LiHe⁴⁺ at a bond length of 2.5, lowest π state: finding a lower bound with a short, complete proof

An electron moves around two fixed nuclei on the z axis: A, of charge 3, at z = −1.25, and B, of charge 2, at z = 1.25. Its distances are a from A and b from B. E is the lowest level with angular momentum 1 about the z axis. In atomic units, without the constant Coulomb energy between A and B,
  H = −∇²/2 + V, with V = −3/a − 2/b.
A large variational calculation gives a computed E, which guides the searches but is not used in the proofs. The task is to prove a lower bound without a basis set, and to find an upper bound.

Use the prolate spheroidal coordinates λ = 2(a + b)/5 and μ = 2(a − b)/5, and let p = λ² − μ², so that λ ≥ 1, −1 ≤ μ ≤ 1 and V = 4μ/(5p) − 4λ/p. The lowest state is unique and has no nodes beyond those that its symmetry forces, so it is χ times a function of λ and μ, where χ = x + iy. As ∇²χ = 0, ∇²(χf) = χΔf, where Δf = ∇²f + 2∇χ·∇f/χ. Then
  |∇λ|² = 16(λ² − 1)/(25p), |∇μ|² = 16(1 − μ²)/(25p), ∇λ·∇μ = 0, Δλ = 64λ/(25p), Δμ = −64μ/(25p).

The local energy of φ = χ exp(−S) is
  W = Hφ/φ = V + ΔS/2 − |∇S|²/2.
For any state ψ of this form, integration by parts gives ⟨ψ|H − W|ψ⟩ = ∫|∇ψ − ψ∇φ/φ|²/2 ≥ 0, so E ≥ inf W (Barta's inequality). Here S must be finite inside the region. It may have cusps, but no kink across a surface, which would add a delta function to W. To be checked by hand, the proof must be short, so allow at most 15 terms in the numerator of W minus a constant, as one fraction in λ and μ. Limits are for ε → 0⁺. Proved bounds are rounded outwards, the window comes from the printed bounds, and its percentage is rounded up.

A beam search adds simple terms to S one at a time, within that limit, with constants sized from the variational calculation. At each step it keeps up to three forms of S, judged by their gap to the computed E and the length of the numerator, and in all it tries about 40. The steps below retrace the winning form, and show in hindsight that all but the last fall short of the final bound. Each new term is compared with others that are picked afterwards, from those that do clearly worse, or from the best few of those that are too long for the search.

Start with S = αλ + βμ, for which
  W = −8α²(λ² − 1)/(25p) − 8β²(1 − μ²)/(25p) + 4(8α − 25)λ/(25p) + 4(5 − 8β)μ/(25p).
A search over simple configurations finds a few that bound inf W from above.
  At λ = 1 + ε, μ = 1 (at B), εW tends to C₁ = 16α/25 − 16β/25 − 8/5, which must not be negative.
  At λ = 1.5, μ = −1 (on the axis, 0.63 from A), W is W₁ = −8α²/25 + 192α/125 + 128β/125 − 136/25.
So inf W ≤ W₁ + 8C₁/5 = −8α²/25 + 64α/25 − 8 = −72/25 − 8(α − 4)²/25. Whatever the coefficients, that is at most −2.88.

Some candidates for a term γf, with all the coefficients optimized (computed):
  f | terms in the numerator | best γ | inf W
  μ²/(3 + λ) | 24 | −2.6 | −1.99
  1/λ | 9 | no gain (meaning under about 1% of what is left to gain)
  μ⁶ | 11 | −0.31 | −2.25
  ln(2 − μ) | 11 | 4.8 | −1.94
  λ/(3 + λ) | 17 | no gain
  μ²/λ | 13 | −0.90 | −2.11
The winning form has f = ln(2 − μ), for which Δf = (64μ/(2 − μ) − 16(1 − μ²)/(2 − μ)²)/(25p), so that S = αλ + βμ + γ ln(2 − μ).
The optimum has α ≈ 2.21, β ≈ 3.26 and γ ≈ 4.79, and gives inf W ≈ −1.937. To leave room to round the coefficients, aim for E ≥ −1.94.

Round the coefficients to fractions one at a time, optimizing the rest again. Repeat with larger denominators, and keep the shortest proof found. With S = 2.2λ + 3.26μ + 4.8 ln(2 − μ),
  p(V + 1.94) = 1.94λ² − 4λ + 0.8μ − 1.94μ²
  pΔS/2 = 2.816λ − 4.1728μ + 6.144μ/(2 − μ) − 1.536(1 − μ²)/(2 − μ)²
  p|∇S|²/2 = 1.5488(λ² − 1) + 0.32(1 − μ²)(3.26 − 4.8/(2 − μ))²
The variables separate, as p(W + 1.94) = F + G with
  F = 1.5488 − 1.184λ + 0.3912λ²
  G = −3.3728μ − 1.94μ² + 6.144μ/(2 − μ) − 1.536(1 − μ²)/(2 − μ)² − 0.32(1 − μ²)(3.26 − 4.8/(2 − μ))²
Numerically, F is lowest near λ = 1.51, at 0.6529, and G near μ = −0.68, at −0.6487. As p > 0, it is enough to prove F ≥ 0.65 and G ≥ −0.65.
Clearing the denominators of F,
  N = 2500(F − 0.65) = 2247 − 2960λ + 978λ²
Put λ = 1 + w, with w ≥ 0. Then
  N = 265 − 1004w + 978w²
Rounding each coefficient down gives N ≥ Q, where
  Q = 265 − 1010w + 978w²
    Its terms come closest to cancelling near w = 0.52, so try simple squares, including some that are small there, and choose among them by linear programming:
    = 3(8 − 15w)² + 73(1 − 2w)² + 2w + 11w²
Clearing the denominators of G,
  M = 62500(0.65 + G)(2 − μ)² = 7332 − 13412μ − 42559μ² + 49912μ³ + 91302μ⁴
Put μ = 2v − 1, with 0 ≤ v ≤ 1. Then
  M = 19575 − 287532v + 1422068v² − 2522368v³ + 1460832v⁴
    Its terms come closest to cancelling near v = 0.7, so try simple squares, including some that are small there, and choose among them by linear programming:
    = 640(5 − 37v + 42v²)² + 847(2 − 15v + 18v²)² + 6350v²(2 − 3v)² + 187 + 88v + 149v² + 332v³ + 294v⁴
In the final forms, every term is a product of squares and of factors that are nonnegative in the allowed ranges, so W ≥ −1.94 everywhere, and E ≥ −1.94.

For an upper bound, try ψ = χP exp(−S), with S = αλ and P a polynomial. With the parameters optimized (computed), a constant polynomial gives −1.7971. Add up to three more terms, one at a time, for as long as each closes at least 5% of the gap to the computed E and leaves the working short.
For the first of them, 10 candidates are tried. The best, and a few of those that do clearly worse, would give:
  λμ²: −1.8196
  μ⁴: −1.8162
  μ: −1.8558
  μ²: −1.8217
  λ²μ²: −1.8131
Keep μ.
The other nine are tried for the next term, and are listed in the same way:
  λ³: −1.8559
  λ²μ²: −1.8839
  μ²: −1.8984
  λ: −1.8558
Keep μ².
The other eight are tried for the next term, and are listed in the same way:
  λμ: −1.8984
  λ²: −1.8985
  μ³: −1.9034
  λ³: −1.8985
Keep μ³.

Take S = 11λ/5 and P = 12 − 11μ + 14μ² − 7μ³. By the variational principle E ≤ ⟨WP² + |∇P|²/2⟩/⟨P²⟩, where ⟨X⟩ is the mean of X with weight |χ|² exp(−2S). Here
  W = V + ΔS/2 − |∇S|²/2 = 4(242 − 185λ + 125μ − 242λ²)/(625p)
  P² = 144 − 264μ + 457μ² − 476μ³ + 350μ⁴ − 196μ⁵ + 49μ⁶
  |∇P|²/2 = 8(121 − 616μ + 1125μ² − 560μ³ − 805μ⁴ + 1176μ⁵ − 441μ⁶)/(25p)
The volume element times |χ|² is proportional to (1 − μ²)(λ² − 1)(λ² − μ²), with μ from −1 to 1 and λ from 1 to ∞. Every integrand is then a polynomial times exp(−kλ), and the integrals Aₙ of λⁿ exp(−kλ) obey Aₙ = A₀ + nAₙ₋₁/k.
With the exact means, ⟨P²⟩ ≈ 252.656 and ⟨WP² + |∇P|²/2⟩ ≈ −480.908, which proves E ≤ −1.9034.

Together, −1.94 ≤ E ≤ −1.9034, a window of 0.0366. The continuum for this symmetry starts at 0, so the state is bound, and the window is at most 2.0% of its binding energy.